Raising a lower bound with many small moment matrices: one Se–O σ bond and one lone pair of the molecule O[Se]O with its O1–Se and Se–O3 bonds stretched to 3.75 Å

The molecule H₂O₂Se (SMILES O[Se]O, with its heavy atoms numbered from the left), with its O1–Se and Se–O3 bonds stretched from 1.79 to 3.75 Å. We keep 4 electrons in 3 localized RHF/def2-SVP orbitals, and freeze the other 48. Filled in the mean field: 1 = s(Se), 2 = σ(O1–Se). Empty: 3 = σ*(O1–Se).

Let a_p and b_p remove an up and a down electron from orbital p, and E_pq = a_p†a_q + b_p†b_q. Then H = Σ h_pq E_pq + ½ Σ (pq|rs) (E_pq E_rs − δ_qr E_ps) is defined by these rounded integrals, with h_pq = h_qp and (pq|rs) = (qp|rs) = (rs|pq). Any others are set to zero. That can drop small repulsion integrals, apart from their mean field, which we add to h. With that and the rounding, this H is only a model of the active space. Energies are in millihartree.
h11 = −1864, h22 = −1203, h33 = −1221, h12 = −30, h13 = 31, h23 = 140
(11|11) = 489, (11|22) = 269, (11|33) = 302, (22|22) = 375, (22|33) = 372, (33|33) = 377
(12|12) = 40, (13|13) = 52, (23|23) = 215
(11|12) = −5, (11|13) = 4, (11|23) = −142, (22|12) = 12, (22|13) = −16, (22|23) = 98, (33|12) = 8, (33|13) = −11, (33|23) = 72
(12|13) = −45, (12|23) = 3, (13|23) = −6

E₀ is the lowest energy of this finite-basis H for 4 electrons with total spin 0. ⟨H⟩ is linear in the moments γ_pq = ⟨E_pq⟩ and Γ(pq|rs) = ⟨E_pq E_rs⟩ − δ_qr γ_ps, the spin-free one- and two-electron reduced density matrices (RDMs). As H is real, we can take the state to be real, with γ_pq = γ_qp and Γ(pq|rs) = Γ(rs|pq) = Γ(qp|sr). Minimizing ⟨H⟩ over all values of the moments that meet a chosen set of necessary conditions is a semidefinite program, and gives a lower bound (the variational 2-RDM method, or bootstrap).

Our operators are the excitations E_pq, the triplet excitations M_pq = √6 b_p†a_q, the singlet pairs S_pq = b_q a_p + b_p a_q, the triplet pairs T_pq = √6 a_q a_p, the hole pairs S† and T†, and c_p = √2 a_p and c†. The square roots only clear fractions. Averaging a state over all directions of its spin leaves γ and Γ unchanged, so we always do so, for trial states too. Then γ and Γ determine the averages of our operators' products. Normal ordering gives
⟨S_pq†S_rs⟩ = Γ(pr|qs) + Γ(ps|qr)
⟨T_pq†T_rs⟩ = Γ(pr|qs) − Γ(ps|qr)
For holes, add 2δ_pq w_rs + 2δ_rs w_pq − δ_ps w_rq − δ_rq w_ps to each Γ(pq|rs), where w = δ − γ.

The N-representability conditions that we impose are:
- Sum rules, two for the number of electrons and one for the total spin: R = Σ γ_pp − 4, R_pq = Σ_r Γ(pq|rr) − 3γ_pq and V_pq = Σ_r Γ(pr|rq) are zero.
- Box bounds: 0 ≤ γ_pp ≤ 2, 0 ≤ Γ(pp|qq) ≤ 4, and any other γ is within ±1 and Γ within ±2.
- ⟨A†A⟩ ≥ 0 for each single operator A above.
- The square O†O has ⟨O†O⟩ ≥ 0 for every real combination O of the operators in a chosen basis, so that their moment matrix ⟨A†B⟩ is positive semidefinite. It has a block for each type of operator, and the constant 1 counts as type E. Complete blocks give the P (S, T), Q (S†, T†) and G (E, M) conditions. With only two holes, Q alone would already be exact.

This H is small enough to diagonalize, so we do that first. To make a trial state, we take the main kets of the exact lowest state, and optimize and round their amplitudes. This trial state, which we don't normalize, gives an upper bound. In its kets, pq creates the singlet pair a_p†b_q† + a_q†b_p†, and pp creates a_p†b_p†.
ψ = 50|11 22⟩ − 42|11 33⟩ − 3|11 23⟩ − |12 33⟩
Its energy is U ≈ −4456.855, and its correlation energy, counted from its first ket, is 183. The orbitals hold 2.00, 1.17 and 0.83 electrons. By the gap we mean U minus the lower bound, and by a gain or loss a rise or fall of the lower bound. We also solve with complete blocks beforehand, and use that bound and E₀ to judge our progress and decide when to stop.

We start with these operators in the basis:
Complete blocks: S, T
The bound is then −4686.7.

Small matrices are cheaper than large ones, so instead of enlarging that basis we now choose small sets of operators of one type, and require each set's own moment matrix to be positive semidefinite. Sets may overlap. A step can start a new set, extend one, or merge two, and its cost is the number of new entries below the diagonal. At each step we look for moves that would rule out the current minimizer, and shortlist them by cheap estimates that use ψ. We try each candidate by solving again, and keep the one that gains most for its cost. Those that we show or work through are picked afterwards: the best of each sort of move, and a random sample of the others. Choices are made before rounding, and ties or very near ties are broken arbitrarily. Gains, losses and computed bounds follow from the rounded gaps, so a very small gain or loss shows as zero. Moments, matrix entries, weights and other diagnostics are each rounded from unrounded values, so they can disagree in the last digits, or show as zero when small. Numbers are computed in floating point unless they are called proved. Proved bounds are rounded outwards, and the windows between them come from the printed numbers, as do percentages. By the minimizer we mean the optimal moments, taken near their analytic centre if they aren't unique.

The dual solution is a certificate: it writes ⟨H⟩ as the bound plus nonnegative terms, such as weighted squares. A term's slack is its value in ψ, so the slacks add up to the gap and show where the bound, or ψ, falls short. In a tight certificate, an operator's square can therefore have a large weight only if the operator nearly annihilates ψ. A certificate's split into squares isn't unique, so squares that we quote in different places can come from different splits.

Step 1. The gap is 229.8. We try 20 candidates, and show 6.
Terms with most slack, taking at most one from each block: the square of S13 − 0.85 S12 + 0.11 S11 − 0.08 S23 + … with weight 113 has 195.
candidate | a violated O | ⟨O†O⟩ | in ψ | cost | gain
start {E12, E13, E21} | E12 − 0.7 E13 + 0.7 E21 | −1.5 | 0.41 | 3 | 51.6
start {M11, M23} | M11 + 0.4 M23 | −0.47 | 0.40 | 1 | 19.1
start {M11, M32} | M11 + 0.3 M32 | −0.29 | 0.32 | 1 | 6.5
start {M12, M21} | M12 − 0.6 M21 | −1.9 | 0.89 | 1 | 1.3
start {S12†, S13†} | S12† − S13† | −1.4 | <0.01 | 1 | 158.5
start {S22†, S23†} | S23† + 0.5 S22† | −0.41 | 0.30 | 1 | 5.9
We start {S12†, S13†}.

Step 2. The gap is 71.3. We try 19 candidates, and show 8.
candidate | a violated O | ⟨O†O⟩ | in ψ | cost | gain
add S11† to {S12†, S13†} | S11† − S12† | −3.8 | <0.01 | 2 | 50.8
start {M11, M12} | M11 + M12 | −5.6 | <0.01 | 1 | 24.2
start {M11, M13} | M11 − M13 | −1.9 | <0.01 | 1 | 6.0
start {M11, M21} | M11 + 0.8 M21 | −4.1 | 1.5 | 1 | 13.7
start {M13, M32} | M13 + 0.4 M32 | −0.58 | 0.51 | 1 | 6.0
start {S11†, S12†} | S11† − S12† | −3.8 | <0.01 | 1 | 24.8
start {S11†, S22†} | S11† + 0.8 S22† | −3.3 | 1.1 | 1 | 4.0
start {S11†, S23†} | S11† − S23† | −1.0 | 0.01 | 1 | 12.6
We add S11† to {S12†, S13†}.

Step 3. The gap is 20.51. We try 18 candidates, and show 6.
Slack in each block or other part of the certificate, leaving out any that rounds to zero: S 19.0, S† 0.1, T 1.4.
The minimizer has Γ(12|23) = −0.40 (0.00 in ψ; coefficient 6 in ⟨H⟩, counting every term with this moment) and γ22 = 1.47 (1.17 in ψ). For A = S23† and B = S12†,
⟨A†A⟩ = 2 − γ22 − γ33 + Γ(22|33) + Γ(23|32) = 0
⟨A†B⟩ = −γ13 + Γ(12|23) + Γ(13|22) = −0.25, ⟨B†B⟩ = 2 − γ11 − γ22 + Γ(11|22) + Γ(12|21) = 0.09
So O = A + 0.8B has ⟨O†O⟩ = −0.34, against 0.013 in ψ.
candidate | a violated O | ⟨O†O⟩ | in ψ | cost | gain
add S23† to {S11†, S12†, S13†} | S11† − S23† | −1.1 | 0.01 | 3 | 5.68
start {M12, M31} | M12 + 0.2 M31 | −0.058 | 0.14 | 1 | 1.59
start {M13, M31} | M13 + 0.5 M31 | −1.9 | 0.88 | 1 | 0.49
start {S11†, S23†} | S11† − S23† | −1.1 | 0.01 | 1 | 5.62
start {S11†, S33†} | S11† − 0.5 S33† | −1.4 | 0.58 | 1 | 0.62
start {S12†, S23†} | S23† + 0.8 S12† | −0.34 | 0.013 | 1 | 0.71
We start {S11†, S23†}.

Step 4. The gap is 14.89. We try 18 candidates, and show 6.
Terms with most slack: the square of S33 − 0.77 S23 + 0.77 S22 + 0.25 S11 + … with weight 52 has 12.8.
The minimizer has Γ(11|22) = 1.74 (2.34 in ψ) and γ33 = 1.13 (0.83 in ψ). For A = S23† and B = S12†,
⟨A†A⟩ = 2 − γ22 − γ33 + Γ(22|33) + Γ(23|32) = 0
⟨A†B⟩ = −γ13 + Γ(12|23) + Γ(13|22) = −0.029, ⟨B†B⟩ = 2 − γ11 − γ22 + Γ(11|22) + Γ(12|21) = 0.005
So O = A + 0.9B has ⟨O†O⟩ = −0.048, against 0.014 in ψ.
candidate | a violated O | ⟨O†O⟩ | in ψ | cost | gain
merge {S11†, S12†, S13†} and {S11†, S23†} | S23† + 0.9 S12† | −0.048 | 0.014 | 2 | 0.06
add S12† to {S11†, S23†} | S23† + 0.9 S12† | −0.048 | 0.014 | 2 | 0.06
add S33† to {S11†, S23†} | S11† + 0.8 S33† | −3.7 | 1.5 | 2 | 5.69
start {E13, E31} | E13 + 0.8 E31 | −1.8 | 0.75 | 1 | 4.58
start {S11†, S33†} | S11† + 0.8 S33† | −3.7 | 1.5 | 1 | 5.26
start {S12†, S23†} | S23† + 0.9 S12† | −0.048 | 0.014 | 1 | 0.06
We start {S11†, S33†}.

Step 5. The gap is 9.63. We try 18 candidates, and show 8.
Slack by part: S 8.8, S† 0.5, T 0.3.
Terms with most slack: the square of S33 + 0.85 S22 + 0.19 S11 − 0.05 S12 + … with weight 63 has 8.7.
candidate | a violated O | ⟨O†O⟩ | in ψ | cost | gain
merge {S11†, S23†} and {S11†, S33†} | S23† − 0.06 S33† | −0.0075 | 0 | 1 | 0.43
add S22† to {S11†, S12†, S13†} | S11† + 0.4 S22† | −0.41 | 0.26 | 3 | 4.41
add S22† to {S11†, S33†} | S11† + 0.8 S22† + 0.5 S33† | −1.2 | 0.07 | 2 | 8.64
start {M12, M21} | M12 − 0.4 M21 | −0.60 | 0.40 | 1 | 3.83
start {M12, M33} | M12 − M33 | −0.10 | 0.013 | 1 | 0.09
start {M13, M33} | M13 + M33 | −0.15 | 0.022 | 1 | 0.09
start {S11†, S22†} | S11† + 0.4 S22† | −0.41 | 0.26 | 1 | 4.12
start {S12†, S23†} | S23† + 0.9 S12† | −0.10 | 0.014 | 1 | 0.12
We add S22† to {S11†, S33†}.

Step 6. The gap is 0.987. We try 22 candidates, and show 7.
Slack by part: S 0.19, S† 0.69, T 0.11.
Terms with most slack: the square of S11† + 0.13 S33† + 0.11 S22† with weight 112 has 0.42; the square of S23 − 0.8 S33 − 0.62 S22 − 0.07 S13 + … with weight 51 has 0.18.
The minimizer has Γ(12|32) = −0.034 (0.000 in ψ; coefficient 6 in ⟨H⟩) and γ13 = 0.016 (−0.001 in ψ; coefficient 62 in ⟨H⟩). For A = S13†, B = S22† and C = S33†,
⟨A†A⟩ = 2 − γ11 − γ33 + Γ(11|33) + Γ(13|31) = 0.00
⟨A†B⟩ = 2Γ(12|32) = −0.068, ⟨B†B⟩ = 4 − 4γ22 + 2Γ(22|22) = 1.66
⟨A†C⟩ = −2γ13 + 2Γ(13|33) = −0.02, ⟨B†C⟩ = 2Γ(23|23) = −1.96, ⟨C†C⟩ = 4 − 4γ33 + 2Γ(33|33) = 2.33
So O = A + 0.8B + 0.6C has ⟨O†O⟩ = −0.11, against 0.012 in ψ.
candidate | a violated O | ⟨O†O⟩ | in ψ | cost | gain
merge {S11†, S23†} and {S11†, S22†, S33†} | S23† − 0.9 S11† − 0.1 S33† + 0.03 S22† | −0.016 | 0.010 | 2 | 0.382
add S22† to {S11†, S12†, S13†} | S12† − 0.8 S11† + 0.1 S22† | −0.012 | 0.010 | 3 | 0.121
add S22† to {S11†, S23†} | S23† − 0.9 S11† + 0.1 S22† | −0.019 | 0.0013 | 2 | 0.382
add S13† to {S11†, S22†, S33†} | S13† + 0.8 S22† + 0.6 S33† | −0.11 | 0.012 | 3 | 0.089
add S23† to {S11†, S22†, S33†} | S23† − 0.9 S11† − 0.1 S33† | −0.019 | 0.0037 | 3 | 0.382
start {M11, M21} | M11 + 0.06 M21 | −0.0051 | 0.0033 | 1 | 0.076
start {S12†, S22†} | S12† + 0.05 S22† | −0.0028 | 0.0011 | 1 | 0.091
We merge {S11†, S23†} and {S11†, S22†, S33†}.

We stop here, because the gap meets our target of 0.620. We did try 19 more candidates, which would have gained up to 0.320, but we leave them out. We end with 2 sets and 9 entries, for which the bound is −4457.460 and the gap is 0.605:
set | loss if removed
S11†, S12†, S13† | 82.2
S11†, S22†, S23†, S33† | 19.90
Merging all the sets of each type would take 15 entries and leave a gap of 0.285.

Completing every block, which gives all of P, Q and G, would leave a gap of 0.285. Adding the T1 and T2 conditions as well, ⟨O†O + OO†⟩ ≥ 0 for every cubic O, would leave 0.285.

For a proof in whole numbers, we take the conditions that we chose, and leave out operators or split blocks wherever that loses little. We then search for whole numbers near their sum-of-squares certificate for 40⟨H⟩, by lattice reduction and simulated annealing, having found nothing good enough for 4⟨H⟩, 10⟨H⟩ or 20⟨H⟩. Each Gram matrix Z below is given by its lower triangle. It is positive semidefinite, since in Gaussian elimination every pivot is positive, and so Σ Z_AB ⟨A†B⟩ ≥ 0.

S23: 5019
S33: −451 1514
S22: −118 1253 1051
S13: −298 91 60 23
S12: 51 −120 −98 −9 10
Pivots: 5019, 1473, 0.67, 0.50, 0.04

S13†: 6969
S12†: −5726 5905
S11†: 391 −438 1042
Pivots: 6969, 1200, 1009

S11†: 5235
S23†: −900 3493
S22†: 400 83 1047
S33†: 520 −104 897 781
Pivots: 5235, 3338, 1010, 0.19

T23: 1476
T13: −74 4
T12: 17 −1 1
Pivots: 1476, 0.29, 0.73

Sum rules: −27859 R + 2619 R11 + 1384 R12 − 1348 R13 + 2225 R22 + 112 R23 + 2465 R33 − 5393 V11 − 32 V12 + 104 V13 + 1079 V22 + 7868 V23 + 485 V33
Subtract the averages of all these from 40⟨H⟩. For example, these coefficients of 40⟨H⟩ split as follows:
γ12: −2400 = 1752 (S†) − 4152 (sum rules)
γ23: 11200 = 11536 (S†) − 336 (sum rules)
Γ(11|23): −11360 = −18 (S) − 11452 (S†) − 2 (T) + 112 (sum rules)
Γ(12|21): 1600 = 10 (S) + 5905 (S†) − 1 (T) − 4314 (sum rules)
Γ(12|31): −3600 = −18 (S) − 11452 (S†) + 2 (T) + 7868 (sum rules)
Γ(13|31): 2080 = 23 (S) + 6969 (S†) − 4 (T) − 4908 (sum rules)
Γ(22|23): 7840 = −472 (S) + 332 (S†) + 7980 (sum rules)
Γ(23|23): 8600 = 5012 (S) + 3588 (S†)
Γ(23|32): 8600 = 5019 (S) + 3493 (S†) − 1476 (T) + 1564 (sum rules)
Γ(23|33): 5760 = −1804 (S) − 416 (S†) + 7980 (sum rules)
The remainder is −176590 − 862γ11 + 202Γ(22|33), which by the box bounds is at least −178314.
So E₀ ≥ −178314/40. The computed bound was −4457.460, so this shorter proof gives up 0.390.

With the trial state, we have proved −4457.850 ≤ E₀ ≤ −4456.855, a window of 0.995, or 0.54% of ψ's correlation energy. Our earlier diagonalization gave E₀ ≈ −4457.140, so the lower bound is off by 0.710 and the upper by 0.285.